Ground state of 25 particles with the Yukawa repulsion exp(−0.5r)/r in a 3D harmonic trap

25 identical classical particles move in 3 dimensions, each with the energy U = ρ²/2 at distance ρ from the centre. Each of the 300 pairs adds v = exp(−0.5r)/r, with r the straight-line distance. Enclose the lowest energy E₀ over all configurations.

Bounds are rounded outwards (lower ones down, upper ones up). Gaps come from the printed bounds.

The tangent in r² at r = 2.53 gives v ≥ 0.23789 − 0.019738r² (rounded outwards). As Σ_pairs r² ≤ 25 Σρ², each particle is left with U − 0.49345ρ² ≥ 0, and E₀ ≥ 71.3.

The best of 600 numerical descents (point group C3v), with its particles grouped by ρ, and with distances and energies from the unrounded positions:
particles | ρ | nearest r | ΣU | Σv within
3 | 0.755 | 1.307 | 0.855 | 1.194
22 | 1.9 to 2.05 | 1.38 to 1.5 | 43.107 | 29.643
Pairs between rows add 12.574. The total, verified and rounded up, gives E₀ ≤ 87.373.

Let K(x, x′) = Σ_m K_m(ρ, ρ′) P_m(cos γ), with Legendre polynomials of the angle γ at the centre. If each K_m is a positive semidefinite form in a few functions of ρ, then Σ_ij K, with i = j included, is a sum of squares. Subtracting it and sharing the one-body terms among the pairs gives E₀ ≥ 300 min [v − 2K(x, x′) + W(x) + W(x′)] with W = [U − K(x, x)]/24. With functions adapted to the trial configuration above, a semidefinite program picks K at sampled positions, and the minimum is then bounded rigorously on small cells, and far out by the growth of U. Its dual, the relaxed optimum, is a pair distribution that no configuration need have. The table gives its (uncertified) particle count and mean ρ in zones cut midway between the rows above. Gaps are relative to 25a|v′(a)| = 14.4, with a = 1.45 the median nearest distance.
functions for m = 0, 1, … | relaxed optimum | lower bound | gap | seconds
3 1 1 1 | 1.72 at 0.89, 23.28 at 1.74 | 79.17 | 57% | 6.3
4 2 2 1 1 1 | 0.53 at 0.41, 24.47 at 1.84 | 85.22 | 15% | 6.6
5 3 3 2 2 1 1 | 1.86 at 0.56, 23.14 at 1.93 | 87.063 | 2.2% | 7.5
6 4 3 3 2 2 2 1 1 1 | 2.74 at 0.73, 22.26 at 1.97 | 87.252 | 0.84% | 11
6 5 4 4 3 3 3 2 2 1 1 1 1 | 2.57 at 0.69, 22.43 at 1.96 | 87.282 | 0.63% | 8.7

A harmonic costs nothing on a thin shell where its own sum vanishes. On the trial's largest row, the unrounded angles give Σ_ij P_m(cos γ) = 6×10⁻⁵, 0.09, 0.17, 0.08, 0.11, 0.11, 8.88, 81.29, 63.74, 2.72, 3.7, 9.66 for m = 1 to 12. Of the best kernel's gap of 0.091 (with shares from unrounded values), 30% is the trial's Σ_ij K, led by m = 7 (16%). Passing from sampled positions to whole cells loses 17%, and the rest is pairs above the minimum.

The number n of particles with ρ < 1.3125 is 3 in the trial and 2.57 in the best kernel's relaxed optimum. Once n is fixed, pairs with two, one or no particles there can have separate minima. For n = 3 a new kernel gives 3 × 0.297026 + 66 × 0.291381 + 231 × 0.290796 ≥ 87.296. One more kernel is made for n = 0 to 2 together and one for n = 4 to 25 together (33 s in all), and each n takes the best bound from any kernel, the earlier ones included:
n | E, at least
0 | 87.388
1 | 87.356
2 | 87.306
3 | 87.296
4 | 87.341
5 | 87.407
6 to 25 | 87.478
Bounds above 87.373 rule out all but n = 1 to 4 for a ground state. In all, 87.296 ≤ E₀ ≤ 87.373, a gap of 0.53% against the tangent's 112%.